A Delsarte–Yudin test of the tensor product of simplices with 3 and 4 vertices as a ground state of 1/r on S⁵

N = 12 classical particles lie on the unit sphere in ℝ⁶, and r is the chord between two. The energy E sums 1/r over all 66 pairs, and E₀ is its minimum. The candidate is the tensor products of unit vectors to the vertices of regular simplices of 3 and 4 points.

Bounds are rounded outwards (lower ones down, upper ones up). Unlike other decimals, differences from a bound (also as percentages) use its printed value, and shares of the slack are rounded so that they add up.

Inner products multiply. Changing a factor contributes −1/2 and −1/3 respectively, in 2 and 3 ways.

With t = x·y = 1 − r²/2, a pair has f(t) = 1/(2 − 2t)^(1/2). The zonal polynomials of S⁵ are P₁ = t, P₂ = (6t² − 1)/5, P₃ = (8t³ − 3t)/5, P₄ = (80t⁴ − 48t² + 3)/35, P₅ = (24t⁵ − 20t³ + 3t)/7, … Decimals are calculated from unrounded values, and then rounded.
t | partners n | f | P₂ | P₃ | P₄ | P₅
−1/2 | 2 | 0.57735 | 1/10 | 1/10 | −4/35 | 1/28
−1/3 | 3 | 0.612372 | −1/15 | 19/135 | −109/2835 | −29/567
1/6 | 6 | 0.774597 | −1/6 | −5/54 | 4/81 | 19/324
So E/N = ½ Σ n f = 3.8197. The candidate's structure factors S_k = 1 + Σ n P_k are S₁ = 0, S₂ = 0, S₃ = 16/15, S₄ = 20/21, S₅ = 80/63, so it's a 2-design. Any configuration's S_k are sums of squares, and for h = Σ c_k P_k,
2E/N = 12c₀ − h(1) + Σ n (f − h) + Σ_(k≥1) c_k S_k.
A bound needs h ≤ f and c₁, c₂, … ≥ 0.

Interpolating f at its own −1/2, −1/2, −1/3, −1/3, 1/6, 1/6 gives Newton coefficients 0.57735, 0.19245, 0.106097, 0.0656552, 0.0648169, 0.0673318, and h = 0.761994 + 0.450297 P₁ + 0.305761 P₂ + 0.175182 P₃ + 0.0725439 P₄ + 0.0196384 P₅. It proves E₀/N ≥ 3.6792, and misses the candidate by (c₃S₃ + c₄S₄ + c₅S₅)/2 ≈ 0.14.

In an ideal 2-design, the 11 partners would have Σt = −1, Σt² = 1. Radau quadrature puts them at −1 and the root of t, with weights 1, 10. The divided differences of f at −1, 0, 0 are
order 0: 0.5, 0.707107, 0.707107
order 1: 0.207107, 0.353553
order 2: 0.146447
Newton's products expand as
t + 1 = 1 + P₁
(t + 1)t = 1/6 + P₁ + (5/6) P₂
So h = 0.731515 + 0.353553 P₁ + 0.122039 P₂. The slack f − h = (t + 1)t² f⁽³⁾(ξ)/6 is nonnegative, like every derivative of f. Hence E₀/N ≥ (12c₀ − h(1))/2 ≈ (12 × 0.731515 − 1.20711)/2, and
3.7855 ≤ E₀/N ≤ 3.8197.

These bounds differ by 0.0342, which is 7.6% of the 0.449 saved over random positions. Of the slack, 30.5% comes from t = −1/2, 30.0% from t = −1/3 and 39.5% from t = 1/6. The candidate is not a ground state: numerical descent reaches a verified E/N ≤ 3.7856, which is below the candidate's E/N by 0.0341, or over 99% of the gap. So 3.7855 ≤ E₀/N ≤ 3.7856.

Lower degrees give 3.723 (degree 1, contacts at −0.091).